Temple and Schur bounds for Cu₅ as an edge-capped square

All 5 sites are Cu²⁺ (s = 1/2). H = Σ J Sᵢ·Sⱼ over 6 bonds (model values, cm⁻¹):
J = 60 on 1–2, 1–4, 2–3, 3–4
J = 12 on 2–5
J = 10 on 1–5
Bound E(S), the lowest energy of total spin S, and find the ground state's spin.

Bounds are rounded outwards (lower ones down, upper ones up), and the terms of Schur's sum are rounded up. Errors and differences come from the printed numbers.

With S(…) summing spins, H is H₀ = 60 S(1,3)·S(2,4) plus V = 10 S₁·S₅ + 12 S₂·S₅. If S(1,3), S(2,4) and S(1,2,3,4) have spins a, b and c, H₀ has Kambe's levels ε = −30 a(a+1) − 30 b(b+1) + 30 c(c+1). Piece by piece,
  10 S₅·S(1,2) ≥ −10×(1/2)×(1 + 1) = −10
  2 S₂·S₅ ≥ −2×(1/2)×(1/2 + 1) = −1.5
Pairs in several pieces get their full J: 10 + 2 = 12 on 2–5. So V ≥ −10 − 1.5 = −11.5.

By Weyl, a sector's nth level is at least its nth ε − 11.5; ρ is this bound for n = 2. Its first Kambe state has ⟨H⟩ = η ≥ E, where each bond of V adds J × projection factors × the dot product of the groups it joins. V's squared elements w to other states follow from 6j symbols, and only nonzero ones are listed. Temple gives E ≥ η − Σw/(ρ − η) if η < ρ. The Schur complement gives E ≥ L if L < ρ and Σ w/(ε − 11.5 − L) ≤ η − L.

S = 1/2, 5 multiplets: (a, b, c) = (1, 1, 0) at ε = −120, (1, 1, 1) at −60, (0, 0, 0) at 0, (0, 1, 1) at 0, …
  η = −120 + 0 + 0 = −120, and ρ = −71.5.
  To (1, 1, 1) at −60: w = (10 − 12)²×1/8 = 0.5
  To (0, 1, 1) at 0: w = 10²×1/16 = 6.25
  To (1, 0, 1) at 0: w = 12²×1/16 = 9
  Temple: E ≥ −120 − 15.75/48.5 ≥ −120.325.
  Schur: L = −120.1507 works, as 0.5/48.6507 + 6.25/108.6507 + 9/108.6507 ≤ 0.01028 + 0.05753 + 0.08284 = 0.15065 ≤ 0.1507.

S = 3/2, 4 multiplets: (a, b, c) = (1, 1, 1) at ε = −60, (0, 1, 1) at 0, (1, 0, 1) at 0, (1, 1, 2) at 60.
  η = −60 + 10×(1/4)×(1/2) + 12×(1/4)×(1/2) = −57.25, and ρ = −11.5.
  To (0, 1, 1) at 0: w = 10²×1/32 = 3.125
  To (1, 0, 1) at 0: w = 12²×1/32 = 4.5
  To (1, 1, 2) at 60: w = (10 − 12)²×5/64 = 0.3125
  Temple: E ≥ −57.25 − 7.9375/45.75 ≥ −57.424.
  Schur: L = −57.42 works, as 3.125/45.92 + 4.5/45.92 + 0.3125/105.92 ≤ 0.0681 + 0.098 + 0.003 = 0.1691 ≤ 0.17.

Diagonalization certifies −120.1435 ≤ E(1/2) ≤ −120.1434. Errors from that upper end, relative to η − E ≈ −120 + 120.1434 = 0.1434, with Schur and Ritz keeping the lowest Kambe states exactly:
  Weyl: ≥ −131.5 (7920%)
  Temple: ≥ −120.325 (127%)
  1 state: ≥ −120.1507 (5.1%), ≤ −120 (100%)
  2 states: ≥ −120.1506 (5.0%), ≤ −120.009 (94%)

For other spins Weyl gives E(5/2) ≥ 48.5 from (1, 1, 2). So S = 1/2 is lowest, by between −57.42 + 120.1434 = 62.7234 and −57.25 + 120.1435 = 62.8935 cm⁻¹.